A moment bootstrap for the site-dependent Hubbard model on the sawtooth chain at n = 5/4

Spin-½ electrons move on an infinite one-dimensional lattice with sites A and B in each cell. Each cell's bonds, with the far end's cell offset in brackets, are of two types:
  α (base): A–A(1)
  β (teeth): A–B, B–A(1)
Coordination numbers are 4 for A, and 2 for B.

  H = −Σ_bonds t T_ij + Σ_sites U d_i,

with T_ij = Σ_σ (c†_iσ c_jσ + h.c.), n_i = n_i↑ + n_i↓ and d_i = n_i↑ n_i↓. Here t = 1; U = 2 on A; U = 0 on B. There are n = 5/4 electrons per site, or 5/2 per cell, and e is the ground-state energy per site. Which families of operators raise the lower bound on e most?

Bounds on e are rounded outwards (lower ones down, upper ones up). Gaps and percentages come from the rounded bounds.

For any operators O_a, the matrix ⟨O_a† O_b⟩ is positive semidefinite. The expectation values (moments) of a ground state averaged over the symmetries of H obey this. So the least energy of all symmetric moments that do, and that have the given density, is a lower bound, which a sum of squares certifies. Sites are named by position, so B1 is site B of cell 1. The equations of motion
  [c↑(A1), H] = −[c↑(A0) + c↑(B0) + c↑(B1) + c↑(A2)] + 2 n↓(A1) c↑(A1),
  [c↑(B0), H] = −[c↑(A0) + c↑(A1)]
suggest which O to try.

Positive density matrices on single bonds, kept throughout, give e ≥ −2.18961. At that optimum the amplitudes g = ⟨c†_i↑ c_j↑⟩ around site A have Σg² = 2 × 0.493² + 2 × 0.353² ≈ 0.735, above Pauli's limit ⟨n↑⟩(1 − ⟨n↑⟩) = 0.500 × 0.500 ≈ 0.250. Operators are taken from windows: those of radius 0 to 3, counted in bonds, around the site A0 hold 1, 5, 9 and 13 sites. Taking as O every c_i and c†_i in the largest window gives −1.17066. That optimum has Σg² = 2 × 0.2442² + 2 × 0.1781² ≈ 0.183. The site is empty, spin up, spin down or doubly occupied with probabilities 0.053, 0.4585, 0.4585 and 0.030, for which Cauchy–Schwarz allows 0.4585(√0.053 + √0.030)² ≈ 0.075, so no state has these moments. Adding b_iσ = (2n_i,−σ − 1)c_iσ gives −1.06065. With windows of radius 0, 1, 2 and 3 this bound is −2.18961, −1.09769, −1.06160 and −1.06065.

Upper bounds come from trial states. Uncorrelated sites, filled at random so as to minimize just the on-site terms, have energy 0. A Hartree–Fock state with no appreciable local spins and about equal densities on equivalent sites gives e ≤ −0.98878. Matrix-product states of bond dimension 16, 40 and 100 give e ≤ −1.00644, −1.01115 and −1.01204. A gap is the distance from a lower bound to −1.01204, relative to the energy 1.01204 gained over the uncorrelated sites.

Each round now tries every remaining family and keeps the best. One-site operators fill the window of radius 2, and the others that of radius 1, which has 6 bonds. Here a pair i, j is a bond; a triple i, j, k is any three connected sites; l is two bonds from i; ñ_i = n_i − 1; S is the spin. Adjoints and all spin components are included. The 3-site ρ is the density matrix of the sites A0 B0 A1, B0 A1 B1, A0 A1 B1 and A0 A1 A2. A ground state also has ⟨[H, O]⟩ = 0, which is tried for number-conserving O of low degree whose equation needs no new moments. Each entry is the rise of the rounded lower bound, in percent of the distance 0.04861 from −1.06065 to the upper bound, and 0 stands for anything under 0.05.
family | new moments at first | round 1 | round 2 | round 3 | round 4 | round 5 | round 6
{n_i, n_i², S_i, c†_i c_j} | 104 | 37.0 | 0.3 | 0.8 | 0.3 | 0.3 | 0
{c_i c_i, c_i c_j} | 39 | 9.2 | 0 | 0.9 | 0.4 | 0.6 | 0
ñ_i c_j | 103 | 42.8 | 2.3 | 2.3 | 1.8 | 1.7 | kept
S_i c_j | 115 | 79.3 | kept | kept | kept | kept | kept
c†_i c_j c_j | 105 | 24.6 | 2.3 | 2.1 | 2.1 | kept | kept
S_i b_j | 115 | 33.4 | 2.1 | 1.3 | 1.2 | 0.6 | 0.3
c†_i c_j c_k | 454 | 23.0 | 6.3 | kept | kept | kept | kept
c_i c_j c_k | 86 | 0 | 0 | 1.1 | 0.5 | 0.6 | 0
c†_i c_l | 21 | 0 | 0 | 0 | 0 | 0 | 0
c_i c_l | 14 | 0 | 0 | 0.1 | 0.1 | 0 | 0
ñ_i c_l | 103 | 0.3 | 0.1 | 0.7 | 0.5 | 0.4 | 0.1
S_i S_l | 11 | 0 | 0 | 0 | 0 | 0 | 0
3-site ρ | 210 | 30.4 | 1.1 | 1.2 | 0.7 | 0.8 | 0
⟨[H, O]⟩ = 0 | 0 | 30.8 | 1.2 | 2.4 | kept | kept | kept
Once c†_i c_j c_k is in, the gain from c_i c_j c_k grows from 0% to 1.1%. Most of what ñ_i c_j offered in round 1 is also supplied by S_i c_j. Most of what {n_i, n_i², S_i, c†_i c_j} offered in round 1 is also supplied by S_i c_j.

In the ladder each row adds to those above it. The last columns are some uncertified means at one optimum. Sums and limits use their unrounded values.
added | moments | largest matrix | seconds for this solve alone | lower bound | gap | d_i on A | T_ij on α | T_ij on β | S_i·S_j on α | S_i·S_j on β | Σg² | its Cauchy–Schwarz limit
bonds only | 22 | 4 | <0.1 | −2.18961 | 116% | 0.209 | 1.972 | 1.412 | −0.437 | −0.176 | 0.735 | 0.243
c_i | 37 | 13 | <0.1 | −1.17066 | 16% | 0.030 | 0.977 | 0.713 | −0.670 | −0.277 | 0.183 | 0.075
b_i | 72 | 26 | <0.1 | −1.06065 | 4.8% | 0.103 | 0.924 | 0.701 | −0.343 | −0.115 | 0.168 | 0.211
S_i c_j | 187 | 38 | 0.1 | −1.02210 | 0.99% | 0.131 | 0.966 | 0.671 | −0.133 | −0.027 | 0.173 | 0.233
c†_i c_j c_k | 671 | 74 | 1 | −1.01905 | 0.69% | 0.134 | 0.970 | 0.668 | −0.128 | −0.037 | 0.173 | 0.234
⟨[H, O]⟩ = 0 | 671 | 74 | 1 | −1.01789 | 0.58% | 0.133 | 0.964 | 0.669 | −0.127 | −0.038 | 0.172 | 0.234
c†_i c_j c_j | 766 | 86 | 2 | −1.01688 | 0.48% | 0.133 | 0.964 | 0.668 | −0.126 | −0.037 | 0.172 | 0.234
ñ_i c_j | 867 | 98 | 2 | −1.01607 | 0.40% | 0.137 | 0.969 | 0.668 | −0.122 | −0.036 | 0.173 | 0.235
S_i b_j | 1143 | 110 | 4 | −1.01591 | 0.38% | 0.137 | 0.971 | 0.668 | −0.122 | −0.036 | 0.174 | 0.236
all the others at once | 1401 | 118 | 6 | −1.01584 | 0.38% | 0.138 | 0.971 | 0.668 | −0.120 | −0.035 | 0.174 | 0.236
A spin with four neighbours has Σ_j S_i·S_j ≥ −1.5. In the row 'c_i', site A holds a spin with probability 0.917, which allows −1.376, yet the sum is −1.894. The later rows respect this to 0.01 at that site.

From the bound −1.01591 after round 6, leaving out c_i costs 0.02658; b_i costs 0.00293; c†_i c_j c_k costs 0.00219; S_i c_j costs 0.00144; ñ_i c_j costs 0.00066; ⟨[H, O]⟩ = 0 costs 0.00065; c†_i c_j c_j costs 0.00063; S_i b_j costs 0.00016.

The gap 0.00380 of the best bound splits among the terms of H by the difference of their uncertified means:
term | coefficient per site | mean in the bound | in the best trial state | part of the gap
d_i on A | 1 | 0.13757 | 0.14063 | 0.0031
T_ij on α bonds | −0.5 | 0.97107 | 0.96581 | 0.0026
T_ij on β bonds | −1 | 0.66786 | 0.66977 | −0.0019

Result: −1.01584 ≤ e ≤ −1.01204, a gap of 0.38%. The best mean-field energy found, −0.98878, is too high by 0.02326 to 0.02706.